Handy–Bessis bounds for the potential r³ + 0.25r⁴ (five dimensions, ℓ = 0)

A particle in five dimensions has H = p² + V(r), with V = r³ + 0.25r⁴ and ħ = 2m = 1. Its angular momentum is ℓ = 0. Bound the lowest level of this sector, E₀.

Bounds, including derived ones, are rounded outwards (lower ones down, upper ones up). Widths and widening factors come from the printed numbers, and keep two significant digits.

The reduced radial function u obeys −u″ + Uu = Eu, with U = 2r⁻² + r³ + 0.25r⁴, and vanishes at the origin like r². The lowest state has no node, so μₜ = ∫rᵗ Gu dr, with G = r², are the moments of a positive measure. For a test function Gh, (H − E)Gh = GR with
  R = −h″ − 4r⁻¹h′ + (0.25r⁴ + r³ − E)h.
At E = E₀, ∫GRu dr = 0. Taking h = rᵗ gives
  0.25μₜ₊₄ + μₜ₊₃ − Eμₜ − t(t + 3)μₜ₋₂ = 0
With μ₀ = 1, in terms of E, μ₁, μ₋₁, μ₂ and μ₃,
  μ₄ = 4E − 4μ₃
  μ₅ = −16E + 4Eμ₁ + 16μ₋₁ + 16μ₃
  μ₆ = 40 + 64E − 16Eμ₁ − 64μ₋₁ + 4Eμ₂ − 64μ₃
  μ₇ = −160 − 256E + 72μ₁ + 64Eμ₁ + 256μ₋₁ − 16Eμ₂ + 256μ₃ + 4Eμ₃

Their Hankel matrix must be positive, also when weighted by r⁻¹. For instance,
  μ₂μ₄ − μ₃² = 4Eμ₂ − 4μ₂μ₃ − μ₃² ≥ 0
  μ₃μ₅ − μ₄² = −16E² + 16Eμ₃ + 4Eμ₁μ₃ + 16μ₃μ₋₁ ≥ 0
Where that fails, some h has R > 0, which the integral above forbids at E₀. At E = 5.5,
  h = r² − 4.5r + 5.3
  h′ = 2r − 4.5
  h″ = 2
  R = 0.25r⁶ − 0.125r⁵ − 3.175r⁴ + 5.3r³ − 5.5r² + 24.75r − 39.15 + 18r⁻¹
R is positive for r > 0, with minimum 0.35 at r ≈ 1.01. As h > 0 too, the local energy E + R/h exceeds E, and E₀ > 5.5 (Barta).
At E = 8.4,
  h = r⁴ − 6r³ + 10.7r² − 2r − 6.63
  h′ = 4r³ − 18r² + 21.4r − 2
  h″ = 12r² − 36r + 21.4
  R = 0.25r⁸ − 0.5r⁷ − 3.325r⁶ + 10.2r⁵ − 12.0575r⁴ + 43.77r³ − 117.88r² + 124.8r − 51.308 + 8r⁻¹
R is positive for r > 0, with minimum 0.087 at r ≈ 1.44. Here h changes sign at r ≈ 1.84. Kept only where h < 0, so that hR < 0, the test function is a trial state of energy below E, so E₀ < 8.4.
The table has the best bounds found as more moments are used, each with an exactly checked h. Diagonalization guides the search for E. The interval's width is relative to the first excitation energy in this sector, E₁ − E₀ ≈ 7.86.

moments up to | matrix size | E₀ | width | seconds
r⁴ | 3 | ≥ −0.1 | — | 0.07
r⁶ | 4 | ≥ 5.9 | — | 0.06
r⁸ | 5 | [6.0, 8.1] | 0.27 | 0.08
r¹⁰ | 6 | [6.82, 7.25] | 0.055 | 0.09
r¹² | 7 | [6.978, 7.055] | 0.0098 | 0.1
r¹⁴ | 8 | [7.002, 7.0144] | 0.0016 | 0.2
r¹⁶ | 9 | [7.0096, 7.0122] | 3.3×10⁻⁴ | 0.2
r²⁰ | 11 | [7.010198, 7.01029] | 1.2×10⁻⁵ | 0.3
r²⁴ | 13 | [7.0102109, 7.0102135] | 3.3×10⁻⁷ | 0.4

With moments up to r¹⁰: leaving out the matrix weighted by r⁻¹ widens the interval to [−5.4, 598.0], by a factor of 1400, partly because the search misses an excluded range of E nearer E₀. Any positive factor may multiply both the measure and the test function, which changes the recursion. With moments up to r¹⁰, and factors scaled to the diagonalized state's size:

factor | E₀ | width
exp(−r) | [6.91, 7.18] | 0.034
exp(−2r) | [6.81, 7.058] | 0.032
exp(−6r) | [6.77, 7.7] | 0.12
exp(−0.4r²) | [6.983, 7.038] | 0.0070
exp(−r²) | [7.0069, 7.017] | 0.0013
exp(−2r²) | [−30.3, 7.47] | 4.8

With the factor exp(−r²),
  R = −h″ + (4r − 4r⁻¹)h′ + (0.25r⁴ + r³ − 4r² + 10 − E)h
  0.25μₜ₊₄ + μₜ₊₃ − 4μₜ₊₂ + [2(2t + 5) − E]μₜ − t(t + 3)μₜ₋₂ = 0
At E = 6.9,
  h = r⁴ − 10r³ + 35r² − 13r + 61
  h′ = 4r³ − 30r² + 70r − 13
  h″ = 12r² − 60r + 70
  R = 0.25r⁸ − 1.5r⁷ − 5.25r⁶ + 71.75r⁵ − 118.65r⁴ − 38r³ + 116.5r² + 87.7r − 160.9 + 52r⁻¹
R is positive for r > 0, with minimum 1.2 at r ≈ 1.34. Also h > 0, so E₀ > 6.9.
At E = 7.022,
  h = r⁴ − 2.4r³ − 0.4r² − 1.6r − 10.44
  h′ = 4r³ − 7.2r² − 0.8r − 1.6
  h″ = 12r² − 14.4r − 0.8
  R = 0.25r⁸ + 0.4r⁷ − 6.5r⁶ + 8.8r⁵ + 16.368r⁴ − 39.9872r³ + 9.3688r² + 32.0352r − 27.09032 + 6.4r⁻¹
R is positive for r > 0, with minimum 0.012 at r ≈ 1.16. Here h changes sign at r ≈ 3.06, so E₀ < 7.022.

moments up to | E₀ with this factor | width | seconds
r⁴ | ≥ 5.4 | — | 0.04
r⁶ | [6.78, 7.9] | 0.14 | 0.07
r⁸ | [6.92, 7.019] | 0.013 | 0.08
r¹⁰ | [7.0069, 7.017] | 0.0013 | 0.09
r¹² | [7.00996, 7.0109] | 1.2×10⁻⁴ | 0.1
r¹⁴ | [7.01013, 7.010221] | 1.2×10⁻⁵ | 0.1
r¹⁶ | [7.0102106, 7.010219] | 1.1×10⁻⁶ | 0.2
r²⁰ | [7.01021161, 7.01021168] | 8.9×10⁻⁹ | 0.2

E₀ is concave in the coefficient of r³ in V, with slope ⟨r³⟩. The same method gives E₀ ≥ 6.8106036 at 0.9 and E₀ ≥ 7.2023473 at 1.1. The chords to E₀ ≤ 7.01021168 at 1 put ⟨r³⟩ in [1.921, 1.997], and diagonalization gives 1.958.

Let E* be the lowest level for ℓ = 1. With test functions r³ exp(−r²) h,
  R = −h″ + (4r − 6r⁻¹)h′ + (0.25r⁴ + r³ − 4r² + 14 − E)h
  0.25μₜ₊₄ + μₜ₊₃ − 4μₜ₊₂ + [2(2t + 7) − E]μₜ − t(t + 5)μₜ₋₂ = 0
  μ₄ = −56 + 4E + 16μ₂ − 4μ₃
  μ₅ = 224 − 16E − 72μ₁ + 4Eμ₁ + 24μ₋₁ − 64μ₂ + 32μ₃
  μ₆ = −1736 + 128E + 288μ₁ − 16Eμ₁ − 96μ₋₁ + 424μ₂ + 4Eμ₂ − 192μ₃
At E = 10,
  h = r² − 0.3r + 6
  h′ = 2r − 0.3
  h″ = 2
  R = 0.25r⁶ + 0.925r⁵ − 2.8r⁴ + 7.2r³ − 12r² − 2.4r + 10 + 1.8r⁻¹
R is positive for r > 0, with minimum 0.26 at r ≈ 1.39. Also h > 0, so E* > 10.
At E = 10.48,
  h = r⁴ − 2r³ − r² − 1.3r − 12.9
  h′ = 4r³ − 6r² − 2r − 1.3
  h″ = 12r² − 12r − 2
  R = 0.25r⁸ + 0.5r⁷ − 6.25r⁶ + 6.675r⁵ + 18.995r⁴ − 38.74r³ + 4.08r² + 38.224r − 31.408 + 7.8r⁻¹
R is positive for r > 0, with minimum 0.095 at r ≈ 1.18. Here h changes sign at r ≈ 2.97, so E* < 10.48.
Moments up to r²⁰ put E* in [10.46048263, 10.46048271], and E* − E₀ in [3.45027095, 3.45027110].